Two unequal rooms joined by two doors

The hard box 0 < x < 10, 0 < y < 9 has a thin hard wall at x = 7, open for 0 < y < 1 and 4 < y < 9. Bound the lowest levels of the continuum −∇².

Bounds, including those on the lowest level's shift, are rounded outwards (lower ones down, upper ones up). Gaps, percentages and the shift come from the printed numbers.

Without the wall, the first levels are 181π²/8100 = 0.2205 and 106π²/2025 = 0.5166. With the doors shut, the first is 130π²/3969 = 0.323267. At energy E, the mode sin qy with q = mπ/9 has κ = √(q² − E), and with unit value at the wall and zero at both ends, its slope drops there by D = κ(coth 7κ + coth 3κ).

Weinstein's method lowers the levels by relaxing ψ = 0 on the wall to the single condition ∫gψ dy = 0. Take g = 1 on (1.25, 3.75) and 6 on (3.75, 4), so that G = ∫g sin qy dy = [cos(5q/4) + 5 cos(15q/4) − 6 cos(4q)]/q. At E = 0.281:

m | κ | D | G | G²/D ≤
1 | 0.39894i | −0.9397 | 3.319 | −11.72
2 | 0.4543 | 0.9739 | 2.794 | 8.02
3 | 0.9031 | 1.814 | −0.264 | 0.04
4 | 1.292 | 2.585 | −1.626 | 1.03
5 | 1.663 | 3.326 | −0.195 | 0.02
6 | 2.026 | 4.052 | 1.019 | 0.26
7 | 2.3853 | 4.771 | −0.077 | 0.01
8 | 2.742 | 5.484 | −1.605 | 0.47
9 | 3.0965 | 6.193 | −1.010 | 0.17
10 | 3.450 | 6.900 | 0.844 | 0.11

The later terms add at most 1.46, for a total of at most −0.13. A negative total means that the constraint removes the one level below E, so λ₁ ≥ 0.281. From above, let ψ solve −∇²ψ = Eψ in each room. Across the doors it is piecewise linear, with 0 at the ends and 0 at 0.5, 2 at 4.5 and 3 at 6.5. Its transform is F = [−4 sin(4q) + 7/2 sin(9q/2) + 17/10 sin(13q/2)]/q². At E = 0.286:

m | κ | D | F | F²D ≤
1 | 0.405158i | −1.1344 | 7.0830 | −56.91
2 | 0.44876 | 0.9644 | −6.242 | 37.58
3 | 0.9003 | 1.809 | 0.742 | 1.00
4 | 1.290 | 2.581 | 1.617 | 6.75
5 | 1.6614 | 3.323 | −0.2195 | 0.17
6 | 2.025 | 4.050 | −0.454 | 0.84
7 | 2.384 | 4.768 | −0.407 | 0.79
8 | 2.741 | 5.482 | 0.365 | 0.74
9 | 3.0957 | 6.191 | 0.527 | 1.72
10 | 3.4494 | 6.899 | −0.413 | 1.18

The later terms add at most 4.76, for a total of at most −1.38. This has the sign of ∫|∇ψ|² − Eψ², so λ₁ ≤ 0.286. With several functions of each kind the sums become matrices, whose negative eigenvalues count the levels. The first row below starts afresh, with a constant g on each piece of wall and a single hat function in each door, and later rows subdivide these, most finely near the wall's tips.

functions g, ψ | λ₁ | λ₂ | λ₃ | λ₄ | λ₁'s gap/shift | time
1, 2 | 0.272 to 0.294 | 0.548 to 0.589 | 0.716 to 0.747 | 0.998 to 1.002 | 55% | 0.1 s
6, 5 | 0.2822 to 0.2848 | 0.5693 to 0.5774 | 0.7268 to 0.7307 | 0.998 to 1.002 | 6.5% | 0.1 s
12, 12 | 0.28278 to 0.28329 | 0.5703 to 0.5717 | 0.7276 to 0.7285 | 0.9988 to 0.9993 | 1.3% | 0.2 s
24, 27 | 0.282951 to 0.283008 | 0.5706 to 0.5708 | 0.7279 to 0.7281 | 0.9989 to 0.9990 | 0.14% | 0.4 s

The shift of λ₁ from the shut room is 0.04025 to 0.04032, and the table divides by the first. That is 39% of what removing the wall would give, with 67% of it open.